A sum of squares for an interacting p-wave superconductor on the complete bipartite graph of 2 + 3 sites

The c are fermion operators, and n = c†c. The number of particles is free. Enclose the lowest eigenvalue E₀ of
  (a) H = −3n₁ − 3n₂ − 3n₃ − 3n₄ − 3n₅ + 3n₁n₃ + 3n₁n₄ + 3n₁n₅ + 3n₂n₃ + 3n₂n₄ + 3n₂n₅ + (c₃c₁ + c₄c₁ + c₅c₁ + c₃c₂ + c₄c₂ + c₅c₂ − c†₁c₃ − c†₁c₄ − c†₁c₅ − c†₂c₃ − c†₂c₄ − c†₂c₅ + h.c.)
  (b) H = 2n₁ + 2n₂ + 2n₃ + 2n₄ + 2n₅ − 2n₁n₃ − 2n₁n₄ − 2n₁n₅ − 2n₂n₃ − 2n₂n₄ − 2n₂n₅ + (c₃c₁ + c₄c₁ + c₅c₁ + c₃c₂ + c₄c₂ + c₅c₂ − 3c†₁c₃ − 3c†₁c₄ − 3c†₁c₅ − 3c†₂c₃ − 3c†₂c₄ − 3c†₂c₅ + h.c.)

Bounds are rounded outwards (lower ones down, upper ones up). Unless stated otherwise, percentages come from the rounded numbers as printed.

(a) The aim is to write the energy as a constant plus squares A†A, whose means cannot be negative. H is unchanged by complex conjugation and the site permutations (3 4 5), (1 2) and (3 4). Average the ground state over the group that these generate, and write ≃ between operators that then have equal means. Then H ≃ −6n₁ − 9n₃ + 12c₃c₁ − 12c†₁c₃ + 18n₁n₃. Take
  A₁ = c†₁c†₂ − 6c†₂c†₃ + c†₃c†₅ (a Q condition, as squares of pairs c†c† are called)
    A₁†A₁ = 38 − n₁ − 37n₂ − 37n₃ − n₅ + n₁n₂ + 36n₂n₃ + n₃n₅ − (6c†₁c₃ + 6c†₂c₅ − 6n₂c†₁c₃ − 6n₃c†₂c₅ − c†₁c†₂c₅c₃ + h.c.) ≃ 38 − 38n₁ − 38n₃ − 24c†₁c₃ + n₁n₂ + 36n₁n₃ + n₃n₄ + 12n₁c†₂c₃ + 12n₃c†₁c₄
  A₂ = 9n₁ − n₂ − 2n₃ + 2n₅ + 2c₅c₂ − 3c†₁c₃ − 3c†₁c₄ − 2c†₁c₅ + c†₁c†₂ + 3c†₁c†₄ + 7c†₁c†₅ + 2c†₃c†₅ − 3c†₅c₂ + 9n₁n₅
    A₂†A₂ = 63 + 22n₁ + 9n₂ + 9n₃ − 45n₅ − 17n₁n₂ − 45n₁n₃ + 360n₁n₅ + 4n₂n₃ − 9n₂n₅ − 4n₃n₅ − 18n₁n₂n₅ − 36n₁n₃n₅ − (13c₂c₁ − 27c₄c₁ − 140c₅c₁ − 9c₃c₂ − 3c₄c₂ − 2c₅c₂ + 9c₄c₃ + 21c₅c₃ + 15c₅c₄ + 41c†₁c₃ + 27c†₁c₄ + 18c†₁c₅ + 3c†₂c₄ + 13c†₂c₅ − 9c†₃c₄ − 6c†₃c₅ + 15c†₄c₅ + 3n₁c₃c₂ + 3n₁c₄c₂ − 16n₁c₅c₂ − 9n₁c₄c₃ − 57n₁c₅c₃ − 15n₁c₅c₄ − 3n₁c†₂c₄ + 47n₁c†₂c₅ + 9n₁c†₃c₄ + 6n₁c†₃c₅ − 15n₁c†₄c₅ + 3n₂c₄c₁ + 7n₂c₅c₁ + 2n₂c₅c₃ − 3n₂c†₁c₃ − 3n₂c†₁c₄ − 2n₂c†₁c₅ + 2n₃c₂c₁ + 6n₃c₄c₁ + 14n₃c₅c₁ + 4n₃c₅c₂ − 6n₃c†₁c₄ − 4n₃c†₁c₅ − 6n₃c†₂c₅ − 28n₅c₂c₁ − 33n₅c₄c₁ + 6n₅c₃c₂ + 19n₅c†₁c₃ + 33n₅c†₁c₄ + 6c₅c₄c₂c₁ − 6c†₁c₅c₄c₃ − 11c†₁c†₂c₅c₃ − 9c†₁c†₂c₅c₄ − 9c†₁c†₂c†₄c₅ + 6c†₁c†₂c†₅c₃ + 6c†₁c†₂c†₅c₄ − 6c†₁c†₄c₅c₃ + h.c.) ≃ 63 + 31n₁ − 36n₃ + 362c₃c₁ − 204c†₁c₃ − 17n₁n₂ + 310n₁n₃ − 4n₃n₄ − 72n₁c†₂c₃ + 6n₃c₄c₁ − 72n₃c†₁c₄ − 18n₁n₂n₃ − 36n₁n₃n₄
Let W = 6A₁†A₁ + A₂†A₂, and compare it with the energy term by term:
operator | coefficient in W | in 30H
c†₁c₃ | 6·(−24) − 204 = −348 | −360
c₃c₁ | 362 | 360
n₁n₃ | 6·36 + 310 = 526 | 540
n₁ | 6·(−38) + 31 = −197 | −180
n₃ | 6·(−38) − 36 = −264 | −270
n₁n₂ | 6 − 17 = −11 | 0
n₁c†₂c₃ | 6·12 − 72 = 0 | 0
n₃c†₁c₄ | 6·12 − 72 = 0 | 0
n₃n₄ | 6 − 4 = 2 | 0
n₁n₂n₃ | −18 | 0
n₁n₃n₄ | −36 | 0
n₃c₄c₁ | 6 | 0
1 | 6·38 + 63 = 291 | 0
So 30H ≃ W − 291 + 17n₁ − 6n₃ − 2c₃c₁ − 12c†₁c₃ + 11n₁n₂ + 14n₁n₃ − 2n₃n₄ − 6n₃c₄c₁ + 18n₁n₂n₃ + 36n₁n₃n₄. As ⟨W⟩ ≥ 0 and products of n's have means in [0, 1] and the other terms in [−½, ½], E₀ ≥ (−291 − 6 − 1 − 6 − 2 − 3)/30 = −103/10 = −10.3.

For an upper bound, take the state (unnormalized; a ket lists its sites' occupations, and its own creation operators stand in the order of those sites):
  |10110⟩ − |10101⟩ + |10011⟩ + |01110⟩ − |01101⟩ + |01011⟩ + 7|00111⟩ on sites 1, 2, 3, 4 and 5, with ⟨c†₁c₃⟩ = ⟨c†₁c₄⟩ = ⟨c†₁c₅⟩ = ⟨c†₂c₃⟩ = ⟨c†₂c₄⟩ = ⟨c†₂c₅⟩ = 7/55, ⟨c₃c₁⟩ = ⟨c₄c₁⟩ = ⟨c₅c₁⟩ = ⟨c₃c₂⟩ = ⟨c₄c₂⟩ = ⟨c₅c₂⟩ = 0, ⟨n₁n₃⟩ = ⟨n₁n₄⟩ = ⟨n₁n₅⟩ = ⟨n₂n₃⟩ = ⟨n₂n₄⟩ = ⟨n₂n₅⟩ = 2/55, ⟨n₁⟩ = ⟨n₂⟩ = 3/55, ⟨n₃⟩ = ⟨n₄⟩ = ⟨n₅⟩ = 53/55
This gives −12·(7/55) = −84/55 from the hopping, 0 from the pairing, 18·(2/55) = 36/55 from the interaction and −6·(3/55) − 9·(53/55) = −9 from the site terms. So ⟨H⟩ = −543/55 ≤ −9.8727.

Hence −10.3 ≤ E₀ ≤ −9.8727, a gap of 28% of the energy that the trial state gains by hopping and pairing (1.527). Numerically (uncertified) E₀ ≈ −9.8730, so the lower bound has over 99% of the slack. Of the unrounded lower bound's slack in the ground state, in shares rounded to add up, the squares in turn hold 1%, 13%, and the leftover terms 86%.

(b) Average as before. Then H ≃ 4n₁ + 6n₃ + 12c₃c₁ − 36c†₁c₃ − 12n₁n₃. Take
  A₁ = 4c₁ + 5c₂ − 4c₃ − 5c₄ − 4c₅ + 3c†₂ + 9n₂c†₄ − n₃c₂ + 6n₄c†₂
    A₁†A₁ = 9 + 16n₁ + 97n₂ + 16n₃ + 97n₄ + 16n₅ − 9n₂n₃ − 153n₂n₄ + (12c₂c₁ + 12c₃c₂ + 15c₄c₂ + 12c₅c₂ + 20c†₁c₂ − 16c†₁c₃ − 20c†₁c₄ − 16c†₁c₅ − 20c†₂c₃ − 106c†₂c₄ − 20c†₂c₅ + 20c†₃c₄ + 16c†₃c₅ + 20c†₄c₅ + 36n₂c₄c₁ − 36n₂c₄c₃ + 36n₂c₅c₄ − 4n₃c†₁c₂ + 5n₃c†₂c₄ + 4n₃c†₂c₅ + 24n₄c₂c₁ + 24n₄c₃c₂ + 24n₄c₅c₂ + h.c.) ≃ 9 + 113n₁ + 129n₃ + 78c₃c₁ + 40c†₁c₂ − 396c†₁c₃ + 112c†₃c₄ − 162n₁n₃ + 72n₁c₃c₂ + 96n₃c₄c₁ − 8n₃c†₁c₂ + 18n₃c†₁c₄
  A₂ = 5c₁ − 5c₃ + 3c†₁ + 7c†₂ + 4c†₃ + 5c†₄ + 4c†₅ + 5n₁c₃ − 5n₃c₁ − n₃c†₁ + 2n₃c†₂
    A₂†A₂ = 115 + 16n₁ − 49n₂ + 36n₃ − 25n₄ − 16n₅ − 45n₁n₃ − 32n₂n₃ + (35c₂c₁ + 25c₄c₁ + 20c₅c₁ + 35c₃c₂ − 25c₄c₃ − 20c₅c₃ − 21c†₁c₂ − 33c†₁c₃ − 15c†₁c₄ − 12c†₁c₅ − 36c†₂c₃ − 35c†₂c₄ − 28c†₂c₅ − 20c†₃c₄ − 16c†₃c₅ − 20c†₄c₅ − 35n₁c₃c₂ + 25n₁c₄c₃ + 20n₁c₅c₃ − 35n₃c₂c₁ − 25n₃c₄c₁ − 20n₃c₅c₁ + 3n₃c†₁c₂ + 5n₃c†₁c₄ + 4n₃c†₁c₅ − 10n₃c†₂c₄ − 8n₃c†₂c₅ + h.c.) ≃ 115 − 33n₁ − 5n₃ + 160c₃c₁ − 42c†₁c₂ − 318c†₁c₃ − 112c†₃c₄ − 77n₁n₃ − 70n₁c₃c₂ − 90n₃c₄c₁ + 6n₃c†₁c₂ − 18n₃c†₁c₄
Let W = A₁†A₁ + A₂†A₂:
operator | in W | in 20H
c†₁c₃ | −396 − 318 = −714 | −720
c₃c₁ | 78 + 160 = 238 | 240
n₁n₃ | −162 − 77 = −239 | −240
n₁ | 113 − 33 = 80 | 80
n₃ | 129 − 5 = 124 | 120
c†₁c₂ | 40 − 42 = −2 | 0
n₃c†₁c₂ | −8 + 6 = −2 | 0
n₁c₃c₂ | 72 − 70 = 2 | 0
c†₃c₄ | 112 − 112 = 0 | 0
n₃c₄c₁ | 96 − 90 = 6 | 0
n₃c†₁c₄ | 18 − 18 = 0 | 0
1 | 9 + 115 = 124 | 0
So 20H ≃ W − 124 − 4n₃ + 2c₃c₁ + 2c†₁c₂ − 6c†₁c₃ − n₁n₃ − 2n₁c₃c₂ − 6n₃c₄c₁ + 2n₃c†₁c₂. Thus E₀ ≥ (−124 − 4 − 1 − 1 − 3 − 1 − 1 − 3 − 1)/20 = −6.95.

For an upper bound, take the state:
  |11110⟩ − |11101⟩ + |11011⟩ + |10111⟩ − |01111⟩ on sites 1, 2, 3, 4 and 5, with ⟨c†₁c₃⟩ = ⟨c†₁c₄⟩ = ⟨c†₁c₅⟩ = ⟨c†₂c₃⟩ = ⟨c†₂c₄⟩ = ⟨c†₂c₅⟩ = 1/5, ⟨c₃c₁⟩ = ⟨c₄c₁⟩ = ⟨c₅c₁⟩ = ⟨c₃c₂⟩ = ⟨c₄c₂⟩ = ⟨c₅c₂⟩ = 0, ⟨n₁n₃⟩ = ⟨n₁n₄⟩ = ⟨n₁n₅⟩ = ⟨n₂n₃⟩ = ⟨n₂n₄⟩ = ⟨n₂n₅⟩ = 3/5, ⟨n₁⟩ = ⟨n₂⟩ = ⟨n₃⟩ = ⟨n₄⟩ = ⟨n₅⟩ = 4/5
This gives −36·(1/5) = −36/5 from the hopping, 0 from the pairing, −12·(3/5) = −36/5 from the interaction and 10·(4/5) = 8 from the site terms. So ⟨H⟩ = −32/5 = −6.4.

Hence −6.95 ≤ E₀ ≤ −6.4, a gap of 7.6% of the energy that the trial state gains by hopping and pairing (7.2). Numerically E₀ ≈ −6.4162, so the lower bound has 97% of the slack. The squares hold 12%, 3%, and the leftover terms 85%.